A particle on an open chain of three sites with three leads

A particle hops with amplitude −1 along the bonds 1–2, 2–3, and along semi-infinite chains: one at site 2 and two at site 3. The graph's sites have energies ε, and the chains' sites 0. Is the bottom of the spectrum, E₀, a bound state below the band edge −2?
  (a) ε = (0, 0, 0)
  (b) ε = (3, 1, 0)
  (c) ε = (1, 2, 0)
  (d) ε = (1, 0, 0)

Bounds are rounded outwards (lower ones down, upper ones up). Percentages come from the rounded numbers as printed.

(a) No hopping is positive, so for any positive ψ, H minus the ratios Hψ/ψ is a sum of squares. The least ratio is therefore a lower bound, even if ψ is not normalizable. Let ψ change by a factor x with each step out along a chain, where the ratio is then −x − 1/x. With x = 7/11 and ψ = (11, 24, 26), Hψ on the graph is
  −24, −11 − 26 − 168/11 = −575/11, −24 − 364/11 = −628/11
The least ratio is −314/143 there and −170/77 outside, so E₀ ≥ −170/77 ≥ −2.2078.

For an upper bound, take x = 2/3 and ψ = (3, 6, 7). A chain at site i has the amplitudes ψᵢx, ψᵢx², …, which add ψᵢ²x²/(1 − x²) to the squared norm and −2ψᵢ²x/(1 − x²) to the energy. Over the chains Σψᵢ² = 134, so ⟨H⟩ = [−2(18 + 42) − 134·(12/5)]/[94 + 134·(4/5)] = −1104/503 ≤ −2.1948. As that is below −2, the particle binds.

Hence −2.2078 ≤ E₀ ≤ −2.1948, a gap of 6.7% of the trial state's binding energy (2.1948 − 2 = 0.1948). Numerically (uncertified) E₀ ≈ −2.1974, so the lower bound has 80% of the slack.

(b) With x = 7/9 and ψ = (1, 4, 8), Hψ is
  3 − 4 = −1, 4 − 1 − 8 − 28/9 = −73/9, −4 − 112/9 = −148/9
The least ratio is −37/18 there and −130/63 outside, so E₀ ≥ −130/63 ≥ −2.0635.

For an upper bound, take x = 4/5 and ψ = (1, 4, 8). Over the chains Σψᵢ² = 144, so ⟨H⟩ = [−2(4 + 32) + 3 + 16 − 144·(40/9)]/[81 + 144·(16/9)] = −693/337 ≤ −2.0563. As that is below −2, the particle binds.

Hence −2.0635 ≤ E₀ ≤ −2.0563, a gap of 13% of the trial state's binding energy (2.0563 − 2 = 0.0563). Numerically E₀ ≈ −2.05739, so the lower bound has 85% of the slack.

(c) With x = 5/6 and ψ = (2, 6, 17), Hψ is
  2 − 6 = −4, 12 − 2 − 17 − 5 = −12, −6 − 85/3 = −103/3
The least ratio is −103/51 there and −61/30 outside, so E₀ ≥ −61/30 ≥ −2.0334.

For an upper bound, take x = 5/6 and ψ = (1, 3, 8). Over the chains Σψᵢ² = 137, so ⟨H⟩ = [−2(3 + 24) + 1 + 18 − 137·(60/11)]/[74 + 137·(25/11)] = −8605/4239 ≤ −2.0299. As that is below −2, the particle binds.

Hence −2.0334 ≤ E₀ ≤ −2.0299, a gap of 12% of the trial state's binding energy (2.0299 − 2 = 0.0299). Numerically E₀ ≈ −2.03033, so the lower bound has 88% of the slack.

(d) With x = 2/3 and ψ = (7, 22, 26), Hψ is
  7 − 22 = −15, −7 − 26 − 44/3 = −143/3, −22 − 104/3 = −170/3
The least ratio is −85/39 there and −13/6 outside, so E₀ ≥ −85/39 ≥ −2.1795.

For an upper bound, take x = 2/3 and ψ = (2, 6, 7). Over the chains Σψᵢ² = 134, so ⟨H⟩ = [−2(12 + 42) + 4 − 134·(12/5)]/[89 + 134·(4/5)] = −2128/981 ≤ −2.1692. As that is below −2, the particle binds.

Hence −2.1795 ≤ E₀ ≤ −2.1692, a gap of 6.1% of the trial state's binding energy (2.1692 − 2 = 0.1692). Numerically E₀ ≈ −2.1695, so the lower bound has 97% of the slack.